A contact force in a linear-plus-cubic potential

(a) A particle on the line has H = −d²/dx² − 2δ(x) + V with V = |x|³/4 + 2|x| (ħ²/2m = 1). Enclose its lowest energy E₀.
(b) As in (a), with V = 4|x|³ + 2|x|.
(c) As in (a), with V = 9|x|³ + 2|x|.

Bounds are rounded outwards (lower ones down, upper ones up). Gaps and percentages come from the rounded numbers as printed.

(a) The ground state is even, so work on x > 0. The energy is ∫(ψ′² + Vψ²) − ψ(0)². Completing the square with any W gives ∫((ψ′ + Wψ)² + Uψ²), with U = V + W′ − W², plus a boundary term. The boundary term is (W(0) − 1)ψ(0)², so W(0) = 1 gives E₀ ≥ inf U.

For W = 1, U = x³/4 + 2x − 1, and
  U + 1 = x³/4 + 2x ≥ 0
so E₀ ≥ −1.

With W = 1 + ax/(x + 2), inf U is largest near a = 1.71. For W = 1 + 5x/(3(x + 2)), U = x³/4 + 2x + 10/(3(x + 2)²) − 4(4x + 3)²/(9(x + 2)²), and
  (x + 2)²(U + 1/4) = x⁵/4 + x⁴ + 3x³ + 41x²/36 − 5x/3 + 1/3 = (x − 1/3)²(x³/4 + 7x²/6 + 3x + 3) + 3x³/4 + x²/108 ≥ 0
so E₀ ≥ −1/4 = −0.25.

With W = 1 + ax/(x + 5), inf U is largest near a = 4.12. For W = 1 + 21x/(5(x + 5)), U = x³/4 + 2x + 21/(x + 5)² − (26x + 25)²/(25(x + 5)²), and
  (x + 5)²(U + 3/16) = x⁵/4 + 5x⁴/2 + 33x³/4 − 2741x²/400 − x/8 + 11/16 = (x − 1/2)²(x³/4 + 11x²/4 + 21x/2 + 11/4) + 7x³/16 + 21x²/100 ≥ 0
so E₀ ≥ −3/16 > −0.188.

Upper bound. In this form of the energy a trial state needs no condition at 0. Take ψ = (1 + 5x/4)φ with φ = e^(−9x/4), so that ψ′/φ = −45x/16 − 1. Averaging over the normalized φ², ⟨xⁿ⁺¹⟩/⟨xⁿ⟩ = 2(n + 1)/9, so ⟨x⟩ = 2/9, ⟨x²⟩ = 8/81, ⟨x³⟩ = 16/243, ⟨x⁴⟩ = 128/2187 and ⟨x⁵⟩ = 1280/19683. Then
  norm = ⟨25x²/16 + 5x/2 + 1⟩ = 25/162 + 5/9 + 1 = 277/162
  kinetic = ⟨2025x²/256 + 45x/8 + 1⟩ = 25/32 + 5/4 + 1 = 97/32
  potential = ⟨25x⁵/64 + 5x⁴/8 + 27x³/8 + 5x² + 2x⟩ = 500/19683 + 80/2187 + 2/9 + 40/81 + 4/9 = 24062/19683
Also ψ(0)²/∫φ² = 9/2, so E₀ ≤ (97/32 + 24062/19683 − 9/2)/(277/162) < −0.144.

So −0.188 ≤ E₀ ≤ −0.144, a gap of 5.2% of the height above the sum of min V and the bare contact level (0.847). Numerically (uncertified) E₀ ≈ −0.1532. On the same scale the lower bounds −1.000, −0.250 and −0.188 miss it by 100%, 11% and 4.1%, and the upper by 1.1%.

(b) The boundary term is (W(0) − 1)ψ(0)², so W(0) = 1 gives E₀ ≥ inf U.

For W = 1, U = 4x³ + 2x − 1, and
  U + 1 = 4x³ + 2x ≥ 0
so E₀ ≥ −1.

With W = 1 + ax, inf U is largest near a = 1.22. For W = 1 + 4x/3, U = 4x³ + 2x + 4/3 − (16x²/9 + 8x/3 + 1), and
  U − 1/30 = 4x³ − 16x²/9 − 2x/3 + 3/10 = 4x(x − 5/12)² + (14/9)(x − 7/16)² + 13/5760 ≥ 0
so E₀ ≥ 1/30 > 0.033.

Upper bound. Take ψ = (1 + 2x)φ with φ = e^(−3x), so that ψ′/φ = −6x − 1. Averaging over the normalized φ², ⟨xⁿ⁺¹⟩/⟨xⁿ⟩ = (n + 1)/6, so ⟨x⟩ = 1/6, ⟨x²⟩ = 1/18, ⟨x³⟩ = 1/36, ⟨x⁴⟩ = 1/54 and ⟨x⁵⟩ = 5/324. Then
  norm = ⟨4x² + 4x + 1⟩ = 2/9 + 2/3 + 1 = 17/9
  kinetic = ⟨36x² + 12x + 1⟩ = 2 + 2 + 1 = 5
  potential = ⟨16x⁵ + 16x⁴ + 12x³ + 8x² + 2x⟩ = 20/81 + 8/27 + 1/3 + 4/9 + 1/3 = 134/81
Also ψ(0)²/∫φ² = 6, so E₀ ≤ (5 + 134/81 − 6)/(17/9) = 53/153 < 0.347.

Take ψ = (1 + 8x/3 + 16x²/3)φ with φ = e^(−4x), so that ψ′/φ = −64x²/3 − 4/3. Averaging over the normalized φ², ⟨xⁿ⁺¹⟩/⟨xⁿ⟩ = (n + 1)/8, so ⟨x⟩ = 1/8, ⟨x²⟩ = 1/32, ⟨x³⟩ = 3/256, ⟨x⁴⟩ = 3/512, ⟨x⁵⟩ = 15/4096, ⟨x⁶⟩ = 45/16384 and ⟨x⁷⟩ = 315/131072. Then
  norm = ⟨256x⁴/9 + 256x³/9 + 160x²/9 + 16x/3 + 1⟩ = 1/6 + 1/3 + 5/9 + 2/3 + 1 = 49/18
  kinetic = ⟨4096x⁴/9 + 512x²/9 + 16/9⟩ = 8/3 + 16/9 + 16/9 = 56/9
  potential = ⟨1024x⁷/9 + 1024x⁶/9 + 128x⁵ + 704x⁴/9 + 356x³/9 + 32x²/3 + 2x⟩ = 35/128 + 5/16 + 15/32 + 11/24 + 89/192 + 1/3 + 1/4 = 983/384
Also ψ(0)²/∫φ² = 8, so E₀ ≤ (56/9 + 983/384 − 8)/(49/18) = 901/3136 < 0.288.

So 0.033 ≤ E₀ ≤ 0.288, a gap of 20% of the height above the sum of min V and the bare contact level (1.26). Numerically (uncertified) E₀ ≈ 0.2648. On the same scale the lower bounds −1.000 and 0.033 miss it by 100% and 18%, and the upper bounds 0.347 and 0.288 by 6.5% and 1.8%.

(c) The boundary term is (W(0) − 1)ψ(0)², so W(0) = 1 gives E₀ ≥ inf U.

For W = 1, U = 9x³ + 2x − 1, and
  U + 1 = 9x³ + 2x ≥ 0
so E₀ ≥ −1.

With W = 1 + ax, inf U is largest near a = 1.60. For W = 1 + 3x/2, U = 9x³ + 2x + 3/2 − (9x²/4 + 3x + 1), and
  U − 7/30 = 9x³ − 9x²/4 − x + 4/15 = 9x(x − 1/3)² + (15/4)(x − 4/15)² ≥ 0
so E₀ ≥ 7/30 > 0.23.

Upper bound. Take ψ = (1 + 3x)φ with φ = e^(−7x/2), so that ψ′/φ = −21x/2 − 1/2. Averaging over the normalized φ², ⟨xⁿ⁺¹⟩/⟨xⁿ⟩ = (n + 1)/7, so ⟨x⟩ = 1/7, ⟨x²⟩ = 2/49, ⟨x³⟩ = 6/343, ⟨x⁴⟩ = 24/2401 and ⟨x⁵⟩ = 120/16807. Then
  norm = ⟨9x² + 6x + 1⟩ = 18/49 + 6/7 + 1 = 109/49
  kinetic = ⟨441x²/4 + 21x/2 + 1/4⟩ = 9/2 + 3/2 + 1/4 = 25/4
  potential = ⟨81x⁵ + 54x⁴ + 27x³ + 12x² + 2x⟩ = 9720/16807 + 1296/2401 + 162/343 + 24/49 + 2/7 = 39764/16807
Also ψ(0)²/∫φ² = 7, so E₀ ≤ (25/4 + 39764/16807 − 7)/(109/49) < 0.73.

So 0.23 ≤ E₀ ≤ 0.73, a gap of 31% of the height above the sum of min V and the bare contact level (1.62). Numerically (uncertified) E₀ ≈ 0.622. On the same scale the lower bounds −1.00 and 0.23 miss it by 100% and 24%, and the upper by 6.7%.